# Anderson's bound from overlapping clusters, with boundary terms: 6 electrons in 5 orbitals of the molecule C=CON

The molecule C₂H₅NO (SMILES C=CON, with its heavy atoms numbered from the left). Bond lengths in Å: C1–C2 1.32; C1–H6 1.08. We keep 6 electrons in 5 atom-centred combinations of RHF/6-31G orbitals, and freeze the other 26. They are 1 = sp(C1→H6), 2 = s(H6), 3 = p(O), 4 = p(C1), 5 = p(C2). Only the Coulomb integrals (pp|qq) and the larger exchange integrals (pq|pq) are kept, and the mean field of the others is included in h. Off-diagonal elements of h that are smaller than 40 millihartree are dropped.

H = Σ h_pq E_pq + ½ Σ (pq|rs) (E_pq E_rs − δ_qr E_ps), where E_pq = a†_p↑ a_q↑ + a†_p↓ a_q↓. It is defined by these rounded integrals, in units of 5 millihartree, with h_pq = h_qp and (pq|rs) = (qp|rs) = (rs|pq). Any others are zero.
h11 = −463, h22 = −363, h33 = −447, h44 = −422, h55 = −391, h12 = −85, h35 = −26, h45 = −31
(11|11) = 161, (11|22) = 100, (11|33) = 42, (11|44) = 121, (11|55) = 64, (22|22) = 165, (22|33) = 37, (22|44) = 75, (22|55) = 46, (33|33) = 161, (33|44) = 41, (33|55) = 67, (44|44) = 120, (44|55) = 67, (55|55) = 127
(14|14) = 14

Proved bounds are rounded outwards, and the gaps between them come from the printed numbers. Means, estimates and other approximate numbers below are rounded one at a time, so a list of them can miss its exact total in the last digit, and one that shows as zero may just be small. The bounds and gains that are used to compare choices come from unrounded coefficients, so a proof with rounded ones can differ from them. Choices that are combined are tuned again together, so their gains do not simply add.

The aim is to bound the lowest energy E of 6 electrons from below. If H is a sum of terms H_c on small clusters, and each has the lowest level e_c, then every H_c − e_c is a sum of squares, and E ≥ Σ e_c. Let z1 = E_11 − 1 be the excess of electrons in orbital 1, S1 its spin, T12 = E_12 + E_21 a hop and P12 = (E_12² + E_21²)/2 a pair hop, and so on.

## A trial state

For an upper bound use a Gutzwiller state ψ. Start from the determinant with these molecular orbitals, given as unnormalized combinations of orbitals 1 to 5:
two electrons in each of (20, 17, 0, 0, 0), (0, 0, 10, −1, 1) and (0, 0, 1, 20, 12)
Expand it in occupations of the original orbitals, and multiply each term by g_p for every doubly occupied p, with g = (0.85, 0.85, 0.65, 0.45, 0.95).
Summing exactly over its determinants gives ⟨z⟩ ≈ (0.14, −0.14, 0.94, 0.11, −0.05) and E ≤ −1722.58.

## Making H short-ranged

Choose a few clusters so that every hop and exchange integral lies in one, preferring those whose couplings are strong and share an orbital: A = {1, 2, 4}, B = {1, 4, 5} and C = {3, 4, 5}. We allow at most four clusters of three orbitals, and stop sooner if an extra one would add little in that respect.
In terms of the z, H has the constant −1433, the linear terms −62.5 z1 − 22.5 z2 − 179.5 z3 − 65 z4 − 83.5 z5, and the repulsion ½ Σ J_pq z_p z_q, with J_pq = (pp|qq) − ½ (pq|pq) for p ≠ q and J_pp = (pp|pp). An exchange integral also contributes (pq|pq)(P_pq − 2 S_p·S_q). The repulsion reaches beyond the clusters, so split it into a part that fits inside them and a long-ranged part W(z) that is a sum of squares when the charges add up to zero. The more is kept inside, the less is lost with W. Tuned numerically for clusters that share each term equally, and rounded, the part inside is
1.1 z1² + 12.6 z2² + 53.3 z3² + 19.6 z4² + 18.8 z5² − 48.2 z1 z2 + 28.1 z1 z4 + 6.6 z1 z5 + 3.4 z2 z4 − 1.5 z3 z4 + 5.3 z3 z5 − 9 z4 z5
Exact elimination shows that the rest, W, is nonnegative for charges that add up to zero. So W(z − m) ≥ 0 for m = (0.1, −0.1, 0.9, 0.1, 0), which is near ⟨z⟩ and has the same sum as z. Dropping that square leaves W(z) − W(z − m), which has at most a constant and terms that are linear in z. Since Σ z = 1, we can also take a tuned chemical potential μ = −15.7 from every linear term and put it in the constant, which matters because the number of electrons in a cluster is not fixed. Then
H ≥ −1475.565 + 0.65 z1 + 34.5 z2 − 110.09 z3 − 1.54 z4 − 3.53 z5 + 1.1 z1² + 12.6 z2² + 53.3 z3² + 19.6 z4² + 18.8 z5² − 48.2 z1 z2 + 28.1 z1 z4 + 6.6 z1 z5 + 3.4 z2 z4 − 1.5 z3 z4 + 5.3 z3 z5 − 9 z4 z5 − 85 T12 − 28 S1·S4 + 14 P14 − 26 T35 − 31 T45

## Equal shares

Divide each term about equally among the clusters that contain it:
HA = 0.3 z1 + 34.5 z2 − 0.5 z4 + 0.6 z1² + 12.6 z2² + 6.5 z4² − 48.2 z1 z2 − 85 T12 + 14.1 z1 z4 − 14 S1·S4 + 7 P14 + 3.4 z2 z4
HB = 0.35 z1 − 0.5 z4 − 1.8 z5 + 0.5 z1² + 6.5 z4² + 9.4 z5² + 14 z1 z4 − 14 S1·S4 + 7 P14 + 6.6 z1 z5 − 4.5 z4 z5 − 15.5 T45
HC = −110.09 z3 − 0.54 z4 − 1.73 z5 + 53.3 z3² + 6.6 z4² + 9.4 z5² − 1.5 z3 z4 + 5.3 z3 z5 − 26 T35 − 4.5 z4 z5 − 15.5 T45

| cluster | lowest level, rounded down, with its three best numbers of electrons |
| --- | --- |
| A | −139.38 with 2 (singlet); −144.55 with 3 (doublet); −137.23 with 4 (singlet) |
| B | −23.26 with 2 (singlet); −23.28 with 3 (doublet); −23.31 with 4 (singlet) |
| C | −80.95 with 3 (doublet); −89.5 with 4 (singlet); −69.96 with 5 (doublet) |

So E ≥ −1475.565 − 144.55 − 23.31 − 89.5 = −1732.925.

## Where the clusters disagree

The bound can be low because we dropped a square, or because the separate ground states of the clusters fail to fit together into one state of all the electrons. To fit, they must at least agree about the orbitals that they share. We compare seven types of operator on those orbitals: charges, squared charges, products of charges, hops, spin couplings, pair hops and hops times charges, by which we mean (z_p + z_q) T_pq. Here are the means in those ground states, for up to three operators of each type, on which they differ most.

| operator | in each cluster | in ψ |
| --- | --- | --- |
| z1 | 0.14 in A, 0.82 in B | 0.14 |
| z4 | 0.00 in A, −0.08 in B, 0.28 in C | 0.11 |
| z5 | 0.26 in B, −0.15 in C | −0.05 |
| z1² | 0.43 in A, 1.00 in B | 0.43 |
| z4² | 0.00 in A, 0.45 in B, 0.42 in C | 0.31 |
| z5² | 0.45 in B, 0.41 in C | 0.33 |
| z1 z4 | 0.00 in A, −0.26 in B | 0.01 |
| P14 | 0.00 in A, −0.31 in B | 0.00 |
| z4 z5 | −0.27 in B, −0.35 in C | −0.29 |
| T45 | 1.72 in B, 1.76 in C | 1.78 |
| P45 | 0.31 in B, 0.29 in C | 0.28 |
| (z4 + z5) T45 | 0.00 in B, 0.12 in C | 0.06 |

Adding x times an operator to one cluster and taking it from another leaves the sum unchanged. To first order it raises the bound by x times the difference of the means, so it should be added where its mean is larger. But that holds only until another level of a cluster becomes its lowest, which can be almost at once, as tuning μ tends to leave two levels nearly tied. So the means are only a guide. Even operators that aren't in H can be moved.

Here is the bound when some types of operator may be moved in the best way, with μ and the split of the repulsion tuned again each time (computed, not proved). With exactly equal shares it is about −1732.83, and all the types together would give about −1724.37. To find which of them matter, add them one at a time, best first. Stop at four, or once all the rest would gain less than 1 millihartree or 8% of the remaining gap to the upper bound. Besides rounding, two things can make a proof fall short of these bounds: its tuning favours small coefficients, and leaves W a safety margin.

Alone: charges, −1725.95; squared charges, −1727.73; products of charges, −1729.39; hops, −1732.71; spin couplings, −1732.70; pair hops, −1731.51; hops times charges, −1732.30. Take the charges.

Adding next: squared charges, −1724.76; products of charges, −1725.55; hops, −1725.92; spin couplings, −1725.63; pair hops, −1725.65; hops times charges, −1725.94. Take the squared charges.

Adding next: products of charges, −1724.74; hops, −1724.60; spin couplings, −1724.43; pair hops, −1724.70; hops times charges, −1724.76. Take the spin couplings.

## A second bound

Tuned again for that choice, and rounded, the part inside is
6.7 z1² + 14.1 z2² + 82 z3² + 15.4 z4² + 57 z5² − 42.1 z1 z2 + 24.2 z1 z4 + 13 z1 z5 − 9.8 z2 z4 − 2 z3 z4 + 62.1 z3 z5 + 16 z4 z5
Exact elimination shows that the new W is also nonnegative for charges that add up to zero. With the same m, and μ = −7.5,
H ≥ −1444.102 − 7.67 z1 + 27.31 z2 − 169.9 z3 − 9.38 z4 − 65.99 z5 + 6.7 z1² + 14.1 z2² + 82 z3² + 15.4 z4² + 57 z5² − 42.1 z1 z2 + 24.2 z1 z4 + 13 z1 z5 − 9.8 z2 z4 − 2 z3 z4 + 62.1 z3 z5 + 16 z4 z5 − 85 T12 − 28 S1·S4 + 14 P14 − 26 T35 − 31 T45

Letting the charges, squared charges and spin couplings move, and rounding, gives
HA = −7.8 z1 + 27.31 z2 − 3.1 z4 + 6.6 z1² + 14.1 z2² + 0.7 z4² − 42.1 z1 z2 − 85 T12 + 12.1 z1 z4 − 24.3 S1·S4 + 7 P14 − 9.8 z2 z4
HB = 0.13 z1 − 12.1 z4 − 6.2 z5 + 0.1 z1² + 24.8 z4² + 11.1 z5² + 12.1 z1 z4 − 3.7 S1·S4 + 7 P14 + 13 z1 z5 + 8 z4 z5 − 15.5 T45
HC = −169.9 z3 + 5.82 z4 − 59.79 z5 + 82 z3² − 10.1 z4² + 45.9 z5² − 2 z3 z4 + 62.1 z3 z5 − 26 T35 + 8 z4 z5 − 15.5 T45

| cluster | lowest level, rounded down, with its three best numbers of electrons |
| --- | --- |
| A | −144.33 with 2 (singlet); −144.35 with 3 (doublet); −144.29 with 4 (singlet) |
| B | −20.39 with 2 (singlet); −20.4 with 3 (doublet); −20.37 with 4 (singlet) |
| C | −115.78 with 3 (doublet); −115.82 with 4 (singlet); −104.99 with 5 (doublet) |

So E ≥ −1444.102 − 144.35 − 20.4 − 115.82 = −1724.672.

The lower bound is at most 2.10 below the upper bound. Evaluating each nonnegative part in ψ shows where that slack lies.

| part | slack |
| --- | --- |
| the dropped square W(z − m) | 0.08 |
| cluster A, above its lowest level | 0.65 |
| cluster B, above its lowest level | 1.07 |
| cluster C, above its lowest level | 0.30 |

## Result

So, rounding outwards, −1724.68 ≤ E ≤ −1722.58 is proved for this Hamiltonian. The window is 2.10 wide (about 11 millihartree). Diagonalizing in floating point gives E ≈ −1723.23, which isn't part of the proof.

# The same method for 11 electrons in 7 orbitals of the radical anion of nitromethane

CH₃NO₂⁻, the radical anion of nitromethane (SMILES C[N+](=O)[O-], with its heavy atoms numbered from the left). Bond lengths in Å: C–N 1.46; N–O3, N–O4 1.30. We keep 11 electrons in 7 atom-centred combinations of ROHF/6-31G orbitals of the doublet, and freeze the other 22. They are 1 = s(O3), 2 = sp(C→N), 3 = sp(N→C), 4 = p(N), 5 = p(O3), 6 = p(O4), 7 = p′(O3). Only the Coulomb integrals (pp|qq) and the larger exchange integrals (pq|pq) are kept, and the mean field of the others is included in h. Off-diagonal elements of h that are smaller than 30 millihartree are dropped.

H = Σ h_pq E_pq + ½ Σ (pq|rs) (E_pq E_rs − δ_qr E_ps), where E_pq = a†_p↑ a_q↑ + a†_p↓ a_q↓. It is defined by these rounded integrals, in units of 10 millihartree, with h_pq = h_qp and (pq|rs) = (qp|rs) = (rs|pq). Any others are zero.
h11 = −540, h22 = −317, h33 = −455, h44 = −425, h55 = −494, h66 = −317, h77 = −496, h12 = −4, h13 = 4, h23 = −46, h24 = 3, h34 = −3, h37 = 9, h45 = −13, h46 = −13
(11|11) = 83, (11|22) = 23, (11|33) = 31, (11|44) = 31, (11|55) = 73, (11|66) = 21, (11|77) = 73, (22|22) = 74, (22|33) = 51, (22|44) = 39, (22|55) = 24, (22|66) = 25, (22|77) = 25, (33|33) = 97, (33|44) = 71, (33|55) = 34, (33|66) = 34, (33|77) = 35, (44|44) = 71, (44|55) = 35, (44|66) = 35, (44|77) = 34, (55|55) = 76, (55|66) = 22, (55|77) = 68, (66|66) = 76, (66|77) = 23, (77|77) = 75
(15|15) = 13, (17|17) = 13, (34|34) = 8, (57|57) = 4

The aim is to bound the lowest energy E of 11 electrons from below.

## A trial state

For an upper bound use a Gutzwiller state ψ. Start from the determinant with these molecular orbitals, given as unnormalized combinations of orbitals 1 to 7:
two electrons in each of (50, 1, −1, 0, 0, 0, 0), (0, 47, 50, 0, 0, 0, 0), (0, −1, 1, 21, 50, −4, 0), (0, −1, 1, 22, −5, 50, 0) and (0, 3, −2, −1, 0, 0, 50)
one up electron in (0, −3, 4, 50, −23, −24, 1)
Expand it in occupations of the original orbitals, and multiply each term by g_p for every doubly occupied p, with g = (0.7, 0.75, 0.9, 0.9, 0.7, 0.7, 0.7).
Summing exactly over its determinants gives ⟨z⟩ ≈ (1.00, −0.11, 0.14, 0.42, 0.80, 0.77, 0.98) and E ≤ −2728.47.

## Making H short-ranged

Choose a few clusters so that every hop and exchange integral lies in one, preferring those whose couplings are strong and share an orbital: A = {1, 2, 3}, B = {1, 5, 7}, C = {2, 3, 4}, D = {2, 3, 7} and F = {4, 5, 6}. We allow at most five clusters of three orbitals, and stop sooner if an extra one would add little in that respect.
In terms of the z, H has the constant −2256, the linear terms −259.5 z1 − 93 z2 − 154.5 z3 − 148.5 z4 − 208.5 z5 − 119 z6 − 209 z7, and the repulsion ½ Σ J_pq z_p z_q, with J_pq = (pp|qq) − ½ (pq|pq) for p ≠ q and J_pp = (pp|pp). An exchange integral also contributes (pq|pq)(P_pq − 2 S_p·S_q). The repulsion reaches beyond the clusters, so split it into a part that fits inside them and a long-ranged part W(z) that is a sum of squares when the charges add up to zero. Tuned numerically for clusters that share each term equally, and rounded, the part inside is
−19.7 z1² + 24.8 z2² + 30.4 z3² + 5.7 z4² + 14.1 z5² + 15.8 z6² + 9.1 z7² − 23 z1 z2 − 17.2 z1 z3 − 2.2 z1 z5 − 7.4 z1 z7 + 22.4 z2 z3 + 10.5 z2 z4 − 6.9 z2 z7 + 25.7 z3 z4 − 3.5 z3 z7 − 0.6 z4 z5 − 13.9 z4 z6 + 1.2 z5 z6 + 17.5 z5 z7
Exact elimination shows that the rest, W, is nonnegative for charges that add up to zero. So W(z − m) ≥ 0 for m = (1, −0.1, 0.1, 0.4, 0.8, 0.8, 1), which is near ⟨z⟩ and has the same sum as z. Dropping that square leaves W(z) − W(z − m), which has at most a constant and terms that are linear in z. Since Σ z = 4, we can also take a tuned chemical potential μ = 23.5 from every linear term and put it in the constant, which matters because the number of electrons in a cluster is not fixed. Then
H ≥ −2558.013 − 2.32 z1 + 12.42 z2 − 19.62 z3 − 14.28 z4 − 44.68 z5 − 25.88 z6 − 30.34 z7 − 19.7 z1² + 24.8 z2² + 30.4 z3² + 5.7 z4² + 14.1 z5² + 15.8 z6² + 9.1 z7² − 23 z1 z2 − 17.2 z1 z3 − 2.2 z1 z5 − 7.4 z1 z7 + 22.4 z2 z3 + 10.5 z2 z4 − 6.9 z2 z7 + 25.7 z3 z4 − 3.5 z3 z7 − 0.6 z4 z5 − 13.9 z4 z6 + 1.2 z5 z6 + 17.5 z5 z7 − 4 T12 + 4 T13 − 26 S1·S5 + 13 P15 − 26 S1·S7 + 13 P17 − 46 T23 + 3 T24 − 3 T34 − 16 S3·S4 + 8 P34 + 9 T37 − 13 T45 − 13 T46 − 8 S5·S7 + 4 P57

## Equal shares

Divide each term about equally among the clusters that contain it:
HA = −1.2 z1 + 4.1 z2 − 6.5 z3 − 9.8 z1² + 8.3 z2² + 10.1 z3² − 23 z1 z2 − 4 T12 − 17.2 z1 z3 + 4 T13 + 7.5 z2 z3 − 15.3 T23
HB = −1.12 z1 − 22.3 z5 − 15.2 z7 − 9.9 z1² + 7 z5² + 4.5 z7² − 2.2 z1 z5 − 26 S1·S5 + 13 P15 − 7.4 z1 z7 − 26 S1·S7 + 13 P17 + 17.5 z5 z7 − 8 S5·S7 + 4 P57
HC = 4.1 z2 − 6.5 z3 − 7.1 z4 + 8.3 z2² + 10.1 z3² + 2.9 z4² + 7.5 z2 z3 − 15.3 T23 + 10.5 z2 z4 + 3 T24 + 25.7 z3 z4 − 3 T34 − 16 S3·S4 + 8 P34
HD = 4.22 z2 − 6.62 z3 − 15.14 z7 + 8.2 z2² + 10.2 z3² + 4.6 z7² + 7.4 z2 z3 − 15.4 T23 − 6.9 z2 z7 − 3.5 z3 z7 + 9 T37
HF = −7.18 z4 − 22.38 z5 − 25.88 z6 + 2.8 z4² + 7.1 z5² + 15.8 z6² − 0.6 z4 z5 − 13 T45 − 13.9 z4 z6 − 13 T46 + 1.2 z5 z6

| cluster | lowest level, rounded down, with its three best numbers of electrons |
| --- | --- |
| A | −37.3 with 2 (singlet); −38.97 with 4 (singlet); −38.99 with 5 (doublet) |
| B | −29.19 with 4 (singlet); −29.12 with 5 (doublet); −29.12 with 6 (singlet) |
| C | −25.85 with 2 (singlet); −31.66 with 3 (doublet); −31.6 with 4 (singlet) |
| D | −30.8 with 3 (doublet); −39.24 with 4 (singlet); −24.11 with 5 (doublet) |
| F | −43.09 with 4 (singlet); −43.07 with 5 (doublet); −43.04 with 6 (singlet) |

So E ≥ −2558.013 − 38.99 − 29.19 − 31.66 − 39.24 − 43.09 = −2740.183.

## Where the clusters disagree

The bound can be low because we dropped a square, or because the separate ground states of the clusters fail to fit together into one state of all the electrons. Here are the means in those ground states, for up to three operators of each type, on which they differ most.

| operator | in each cluster | in ψ |
| --- | --- | --- |
| z1 | 0.99 in A, 0.18 in B | 1.00 |
| z3 | 0.55 in A, −0.12 in C, 0.14 in D | 0.14 |
| z7 | 0.15 in B, 0.93 in D | 0.98 |
| z3² | 0.55 in A, 0.62 in C, 0.44 in D | 0.42 |
| z4² | 0.76 in C, 0.41 in F | 0.42 |
| z5² | 1.00 in B, 0.59 in F | 0.80 |
| z2 z3 | 0.01 in A, −0.09 in C, −0.39 in D | −0.40 |
| T23 | 0.99 in A, 1.12 in C, 1.89 in D | 1.92 |
| S2·S3 | 0.00 in A, −0.09 in C, −0.40 in D | −0.43 |
| P23 | 0.00 in A, 0.09 in C, 0.38 in D | 0.38 |
| (z2 + z3) T23 | 0.99 in A, −0.34 in C, 0.07 in D | 0.03 |

Here is the bound when some types of operator may be moved in the best way, with μ and the split of the repulsion tuned again each time (computed, not proved). With exactly equal shares it is about −2739.93, and all the types together would give about −2730.71.

Alone: charges, −2731.82; squared charges, −2734.43; products of charges, −2739.93; hops, −2739.92; spin couplings, −2739.93; pair hops, −2739.93; hops times charges, −2739.75. Take the charges.

Adding next: squared charges, −2731.46; products of charges, −2731.82; hops, −2731.59; spin couplings, −2731.74; pair hops, −2731.79; hops times charges, −2731.81. Take the squared charges.

Adding next: products of charges, −2731.46; hops, −2730.77; spin couplings, −2731.29; pair hops, −2730.94; hops times charges, −2731.46. Take the hops.

## A second bound

Tuned again for that choice, and rounded, the part inside is
23.8 z1² + 15.1 z2² + 17 z3² + 21.8 z4² + 35.4 z5² + 34.7 z6² + 17 z7² − 16.4 z1 z2 − 17.4 z1 z3 + 47.2 z1 z5 + 29.1 z1 z7 − 2.1 z2 z3 + 3.6 z2 z4 − 17 z2 z7 + 22 z3 z4 − 16.9 z3 z7 + 19 z4 z5 + 18.4 z4 z6 + 17.1 z5 z6 + 43 z5 z7
Exact elimination shows that the new W is also nonnegative for charges that add up to zero. With the same m, and μ = 31.3,
H ≥ −2324.773 − 172.46 z1 + 11.39 z2 − 12.11 z3 − 76.8 z4 − 182.02 z5 − 89.56 z6 − 110.51 z7 + 23.8 z1² + 15.1 z2² + 17 z3² + 21.8 z4² + 35.4 z5² + 34.7 z6² + 17 z7² − 16.4 z1 z2 − 17.4 z1 z3 + 47.2 z1 z5 + 29.1 z1 z7 − 2.1 z2 z3 + 3.6 z2 z4 − 17 z2 z7 + 22 z3 z4 − 16.9 z3 z7 + 19 z4 z5 + 18.4 z4 z6 + 17.1 z5 z6 + 43 z5 z7 − 4 T12 + 4 T13 − 26 S1·S5 + 13 P15 − 26 S1·S7 + 13 P17 − 46 T23 + 3 T24 − 3 T34 − 16 S3·S4 + 8 P34 + 9 T37 − 13 T45 − 13 T46 − 8 S5·S7 + 4 P57

Letting the charges, squared charges and hops move, and rounding, gives
HA = −84.3 z1 + 15.4 z2 + 15.9 z3 + 11.9 z1² + 0.7 z2² − 0.3 z3² − 16.4 z1 z2 − 4 T12 − 17.4 z1 z3 + 4 T13 − 0.7 z2 z3 − 1.3 T23
HB = −88.16 z1 − 99.1 z5 − 76.1 z7 + 11.9 z1² + 8.9 z5² + 4 z7² + 47.2 z1 z5 − 26 S1·S5 + 13 P15 + 29.1 z1 z7 − 26 S1·S7 + 13 P17 + 43 z5 z7 − 8 S5·S7 + 4 P57
HC = −18.7 z2 − 39.9 z3 − 32.1 z4 + 14 z2² + 16.4 z3² + 31.5 z4² − 0.7 z2 z3 − 42 T23 + 3.6 z2 z4 + 3 T24 + 22 z3 z4 − 3 T34 − 16 S3·S4 + 8 P34
HD = 14.69 z2 + 11.89 z3 − 34.41 z7 + 0.4 z2² + 0.9 z3² + 13 z7² − 0.7 z2 z3 − 2.7 T23 − 17 z2 z7 − 16.9 z3 z7 + 9 T37
HF = −44.7 z4 − 82.92 z5 − 89.56 z6 − 9.7 z4² + 26.5 z5² + 34.7 z6² + 19 z4 z5 − 13 T45 + 18.4 z4 z6 − 13 T46 + 17.1 z5 z6

| cluster | lowest level, rounded down, with its three best numbers of electrons |
| --- | --- |
| A | −75.25 with 4 (singlet); −75.24 with 5 (doublet); −75.2 with 6 (singlet) |
| B | −119.29 with 4 (singlet); −119.3 with 5 (doublet); −119.26 with 6 (singlet) |
| C | −72.31 with 3 (doublet); −72.34 with 4 (singlet); −45.02 with 5 (doublet) |
| D | −28.07 with 2 (singlet); −28.03 with 4 (singlet); −28.13 with 6 (singlet) |
| F | −111.21 with 4 (singlet); −111.21 with 5 (doublet); −111.18 with 6 (singlet) |

So E ≥ −2324.773 − 75.25 − 119.3 − 72.34 − 28.13 − 111.21 = −2731.003.

The lower bound is at most 2.54 below the upper bound.

| part | slack |
| --- | --- |
| the dropped square W(z − m) | 0.26 |
| cluster A, above its lowest level | 0.13 |
| cluster B, above its lowest level | 0.20 |
| cluster C, above its lowest level | 1.27 |
| cluster D, above its lowest level | 0.44 |
| cluster F, above its lowest level | 0.23 |
| rounding of the total and of the rows above | 0.01 |

## Result

So, rounding outwards, −2731.01 ≤ E ≤ −2728.47 is proved for this Hamiltonian. The window is 2.54 wide (about 25 millihartree). Diagonalizing in floating point gives E ≈ −2729.01, which isn't part of the proof.